Quantum bond vibrations in a C₁₄H₈ skeleton with one four-membered ring and three six-membered rings

In a Su–Schrieffer–Heeger model without Coulomb terms, 14 π electrons in all, each of spin ½, move on 14 carbon atoms, bonded along 1–2–3–4–5–6–1, 3–13–14–4, 5–7–8–9–10–11–12–13, 9–14. The one-electron matrix h has −t on each of the 17 bonds, and each t is the coordinate of its own untruncated oscillator, with the potential (t − 1)²/κ and the quantum ω. In units of an unstrained bond's hopping, κ = 0.5 and ω = 0.05. Enclose the ground energy E, counted from the free oscillators' zero-point energy.

Bounds are rounded outwards (lower ones down, upper ones up), and both terms of a bond's energy are rounded so as to lower it. The tables' gaps come from the printed numbers.

At t = 1, det(x + h) = (x⁷ + 3x⁶ − 4x⁵ − 15x⁴ + x³ + 17x² + 2x − 4)(x⁷ − 3x⁶ − 4x⁵ + 15x⁴ + x³ − 17x² + 2x + 4). The occupied Hückel levels are −2.615, −1.876, −1.741, −1.333, −1.054, −0.711, −0.469, which before rounding give −19.597. A Lewis structure that doubles 1–2, 3–13, 4–14, 5–6, 7–8, 9–10, 11–12, at t = 1.5, gives E ≤ −7·2.5 = −17.5.

At any geometry the electrons' energy is at least −tr|X|, with X = h − μ, and tr|X| ≤ tr(A + XA⁻¹X)/2 for every matrix A > 0. That is quadratic in the t's, so H lies above a set of softened harmonic oscillators. For μ = 0 and a diagonal A, each atom adds −A/2. A bond gains −ct², with c the mean of 1/A on its two atoms, and its ground energy is −c/(1 − κc) + (ω/2)(√(1 − κc) − 1).
A = 2.1, as in McClelland's bound, gives E ≥ −14·1.05 − 17(0.625 + 0.0032) = −25.3794. Better, take A = 1.9 on the eight atoms with two bonds and 2.3 on the six atoms with three bonds:
five bonds of type 2–2: c = 10/19, 1 − κc = 14/19, energy −0.7143 − 0.0036
six bonds of type 2–3: c = 210/437, 1 − κc = 332/437, energy −0.6326 − 0.0033
six bonds of type 3–3: c = 10/23, 1 − κc = 18/23, energy −0.5556 − 0.0029
So E ≥ −(8·1.9 + 6·2.3)/2 − 5·0.7179 − 6·0.6359 − 6·0.5585 = −25.2559.

From above, relaxing the bonds to t = 1 + κp, with p the bond order, moves the levels to −3.31, −2.46, −2.23, −1.74, −1.35, −0.97, −0.72, at an elastic cost of 2.991. From the unrounded levels, that determinant gives E ≤ −22.570, and mixing in states with one phonon and one electron–hole pair gives E ≤ −22.592 (20 ms). The unrounded levels' HOMO–LUMO gap goes from 0.938 to 1.443. The tables give upper minus lower bound relative to the upper bound's gain over Hückel, here 2.995. The choice A = |X|, with μ at the Fermi level, makes the inequality exact at one geometry. At the relaxed one its diagonal is 1.76, 1.73, 1.92, 1.90, 2.06, 1.69, 1.71, 1.71, 2.06, 1.69, 1.76, 1.73, 1.92, 1.90. The first two rows are worked above, and each later bound is a separate certificate with a full matrix A.
A | E ≥ | gap
a number | −25.3794 | 93%
by number of bonds | −25.2559 | 89%
|X| with every t ≈ 1.29 | −22.738 | 4.9%
|X| at the relaxed geometry | −22.654 | 2.1%
optimized (8 ms) | −22.654 | 2.1%

At the relaxed geometry the comparison potential touches the true one and is convex, so for classical nuclei that geometry is the global minimum (to 10⁻⁶ in energy). The optimized A leaves frequencies of 0.69 to 0.90 times ω. Against the determinant it loses 0.084, 0.42% of that in the potential's minimum and 99.58% in zero-point energy, while the phonon admixture gains 0.022. Uncertified:
bonds | Hückel p | relaxed t | mean t in the lower bound
1–2, 11–12 | 0.59 | 1.28 | 1.28
1–6, 10–11 | 0.74 | 1.38 | 1.37
2–3, 12–13 | 0.71 | 1.37 | 1.36
3–4, 13–14 | 0.52 | 1.26 | 1.26
3–13 | 0.28 | 1.12 | 1.12
4–5, 9–14 | 0.59 | 1.31 | 1.30
4–14 | 0.39 | 1.19 | 1.19
5–6, 9–10 | 0.53 | 1.26 | 1.26
5–7, 8–9 | 0.52 | 1.24 | 1.24
7–8 | 0.77 | 1.40 | 1.40

one change | range of relaxed t | E ≥, relaxed A | E ≥, optimized A | E ≤ | gap
ω = 0.03 | as above | −22.621 | −22.621 | −22.584 | 1.2%
ω = 0.3 | as above | −23.067 | −23.055 | −22.688 | 12%
ω = 0.5 | as above | −23.397 | −23.365 | −22.751 | 19%
ω = 1 | as above | −24.222 | −24.107 | −22.879 | 37%
κ = 0.1 | 1.03 to 1.08 | −20.209 | −20.209 | −20.194 | 2.5%
κ = 0.2 | 1.05 to 1.16 | −20.820 | −20.820 | −20.792 | 2.3%
κ = 0.3 | 1.08 to 1.24 | −21.431 | −21.431 | −21.391 | 2.2%
κ = 1.2 | 1.23 to 1.99 | −26.950 | −26.949 | −26.828 | 1.7%
κ = 1.5 | 1.27 to 2.26 | −28.802 | −28.800 | −28.659 | 1.6%